The quantum defect of the 1s np series around a charge 2 with an inner particle of mass 5 and charge −1

In atomic units and in the continuum, with a fixed centre, H = p₁²/10 + p₂²/2 − 2/r₁ − 2/r₂ + 1/r₁₂. Write its levels with L = 1 and odd parity as −10 + εₙ, for n = 2, 3, …, and bound εₙ.

Final and intermediate bounds are rounded outwards (lower ones down, upper ones up), with their coefficients rounded in the safe direction. Gaps come from the printed bounds.

1. Projection. Let P put particle 1 in e^(−10r), at −10. States orthogonal to P lie above −5/2 − 2 = −9/2 even without repulsion. As ⟨r₁²⟩ = 3/100 ≤ 0.174², Pr₁₂P ≤ √(r² + 0.174²)P, with r = r₂. By Cauchy–Schwarz 1/r₁₂ ≥ P(Pr₁₂P)⁻¹P, so the εₙ lie above the p levels of V = −2/r + 1/√(r² + 0.174²).

2. Tangents. With y = r/0.174, the repulsion is 0.174f(y)/r², where f = y²/√(1 + y²). Its slope y(y² + 2)/(1 + y²)^(3/2) rises until y = √2 and then stays above 1, so f lies above its tangents of slope at most 1, whose coefficients are rounded down here. Each gives a Coulomb potential with a 1/r² term, which is solved by lowering ℓ and n by some δ. The rows include the best of six tangents tried.
At y = 8/15, the line 0.836y − 0.196 gives V ≥ −1.164/r − 0.0342/r², δ = 1.5 − √(1.5² − 0.0684) ≤ 0.0230 and ε₂ ≥ −1.164²/(2·1.977²) ≥ −0.17333.
At y = 3/4, the line 0.984y − 0.288 gives V ≥ −1.016/r − 0.0502/r², δ = 1.5 − √(1.5² − 0.1004) ≤ 0.0339 and ε₂ ≥ −1.016²/(2·1.9661²) ≥ −0.13352.
At y² = (√5 − 1)/2, the line y − 0.301 gives V ≥ −1/r − 0.0524/r², δ = 1.5 − √(1.5² − 0.1048) ≤ 0.0354 and ε₂ ≥ −1²/(2·1.9646²) ≥ −0.12955.

3. Trial states. The cloud of e^(−10r) has the potential 1/r − (10 + 1/r)e^(−20r) < 1/r. So outer orbitals of charge 1 give εₙ ≤ −1/(2n²), by min–max. In particular ε₂ ≤ −1/8 = −0.125.

Result: −0.12955 ≤ ε₂ ≤ −0.125. Relative to the fully screened binding energy, 1/8, the gaps are 38.7% (slope 0.836), 6.8% (slope 0.984) and 3.6% (slope 1). Higher up, with the best of these lines each time:
−0.0569 ≤ −1²/(2·2.9646²) ≤ ε₃ ≤ −1/18 ≤ −0.0555
−0.03182 ≤ −1²/(2·3.9646²) ≤ ε₄ ≤ −1/32 = −0.03125
−0.01406 ≤ −1²/(2·5.9646²) ≤ ε₆ ≤ −1/72 ≤ −0.01388
−0.0012545 ≤ −1²/(2·19.9646²) ≤ ε₂₀ ≤ −1/800 = −0.00125
Every member's quantum defect lies between 0 and 0.0354.

Second case. With a fixed centre, H = p₁²/10 + p₂²/2 − 3/r₁ − 3/r₂ + 1/r₁₂. Write its levels with L = 1 and odd parity as −45/2 + εₙ, for n = 2, 3, …, and bound εₙ.

1. Projection. Let P put particle 1 in e^(−15r), at −45/2. States orthogonal to P lie above −45/8 − 9/2 = −81/8 even without repulsion. As ⟨r₁²⟩ = 1/75 ≤ 0.116², Pr₁₂P ≤ √(r² + 0.116²)P, with r = r₂. By Cauchy–Schwarz 1/r₁₂ ≥ P(Pr₁₂P)⁻¹P, so the εₙ lie above the p levels of V = −3/r + 1/√(r² + 0.116²).

2. Tangents. With y = r/0.116, the repulsion is 0.116f(y)/r², where f = y²/√(1 + y²).
At y = 8/15, the line 0.836y − 0.196 gives V ≥ −2.164/r − 0.0228/r², δ = 1.5 − √(1.5² − 0.0456) ≤ 0.0153 and ε₂ ≥ −2.164²/(2·1.9847²) ≥ −0.5945.
At y = 3/4, the line 0.984y − 0.288 gives V ≥ −2.016/r − 0.0335/r², δ = 1.5 − √(1.5² − 0.067) ≤ 0.0226 and ε₂ ≥ −2.016²/(2·1.9774²) ≥ −0.5198.
At y² = (√5 − 1)/2, the line y − 0.301 gives V ≥ −2/r − 0.0350/r², δ = 1.5 − √(1.5² − 0.07) ≤ 0.0236 and ε₂ ≥ −2²/(2·1.9764²) ≥ −0.5121.

3. Trial states. The cloud of e^(−15r) has the potential 1/r − (15 + 1/r)e^(−30r) < 1/r. So outer orbitals of charge 2 give εₙ ≤ −2/n², by min–max. In particular ε₂ ≤ −1/2 = −0.5.

Result: −0.5121 ≤ ε₂ ≤ −0.5. Relative to the fully screened binding energy, 1/2, the gaps are 18.9% (slope 0.836), 4.0% (slope 0.984) and 2.4% (slope 1). Higher up, with the best of these lines each time:
−0.2258 ≤ −2²/(2·2.9764²) ≤ ε₃ ≤ −2/9 ≤ −0.2222
−0.1265 ≤ −2²/(2·3.9764²) ≤ ε₄ ≤ −1/8 = −0.125
−0.05600 ≤ −2²/(2·5.9764²) ≤ ε₆ ≤ −1/18 ≤ −0.05555
−0.005012 ≤ −2²/(2·19.9764²) ≤ ε₂₀ ≤ −1/200 = −0.005
Every member's quantum defect lies between 0 and 0.0236.

Third case. With a fixed centre, H = p₁²/10 + p₂²/2 − 4/r₁ − 4/r₂ + 1/r₁₂. Write its levels with L = 1 and odd parity as −40 + εₙ, for n = 2, 3, …, and bound εₙ.

1. Projection. Let P put particle 1 in e^(−20r), at −40. States orthogonal to P lie above −10 − 8 = −18 even without repulsion. As ⟨r₁²⟩ = 3/400 ≤ 0.0867², Pr₁₂P ≤ √(r² + 0.0867²)P, with r = r₂. By Cauchy–Schwarz 1/r₁₂ ≥ P(Pr₁₂P)⁻¹P, so the εₙ lie above the p levels of V = −4/r + 1/√(r² + 0.0867²).

2. Tangents. With y = r/0.0867, the repulsion is 0.0867f(y)/r², where f = y²/√(1 + y²).
At y = 8/15, the line 0.836y − 0.196 gives V ≥ −3.164/r − 0.0170/r², δ = 1.5 − √(1.5² − 0.034) ≤ 0.0114 and ε₂ ≥ −3.164²/(2·1.9886²) ≥ −1.2658.
At y = 3/4, the line 0.984y − 0.288 gives V ≥ −3.016/r − 0.0250/r², δ = 1.5 − √(1.5² − 0.05) ≤ 0.0168 and ε₂ ≥ −3.016²/(2·1.9832²) ≥ −1.1564.
At y² = (√5 − 1)/2, the line y − 0.301 gives V ≥ −3/r − 0.0261/r², δ = 1.5 − √(1.5² − 0.0522) ≤ 0.0176 and ε₂ ≥ −3²/(2·1.9824²) ≥ −1.1451.

3. Trial states. The cloud of e^(−20r) has the potential 1/r − (20 + 1/r)e^(−40r) < 1/r. So outer orbitals of charge 3 give εₙ ≤ −9/(2n²), by min–max. In particular ε₂ ≤ −9/8 = −1.125.

Result: −1.1451 ≤ ε₂ ≤ −1.125. Relative to the fully screened binding energy, 9/8, the gaps are 12.5% (slope 0.836), 2.8% (slope 0.984) and 1.8% (slope 1). Higher up, with the best of these lines each time:
−0.5060 ≤ −3²/(2·2.9824²) ≤ ε₃ ≤ −1/2 = −0.5
−0.2838 ≤ −3²/(2·3.9824²) ≤ ε₄ ≤ −9/32 ≤ −0.2812
−0.12574 ≤ −3²/(2·5.9824²) ≤ ε₆ ≤ −1/8 = −0.125
−0.011270 ≤ −3²/(2·19.9824²) ≤ ε₂₀ ≤ −9/800 = −0.01125
Every member's quantum defect lies between 0 and 0.0176.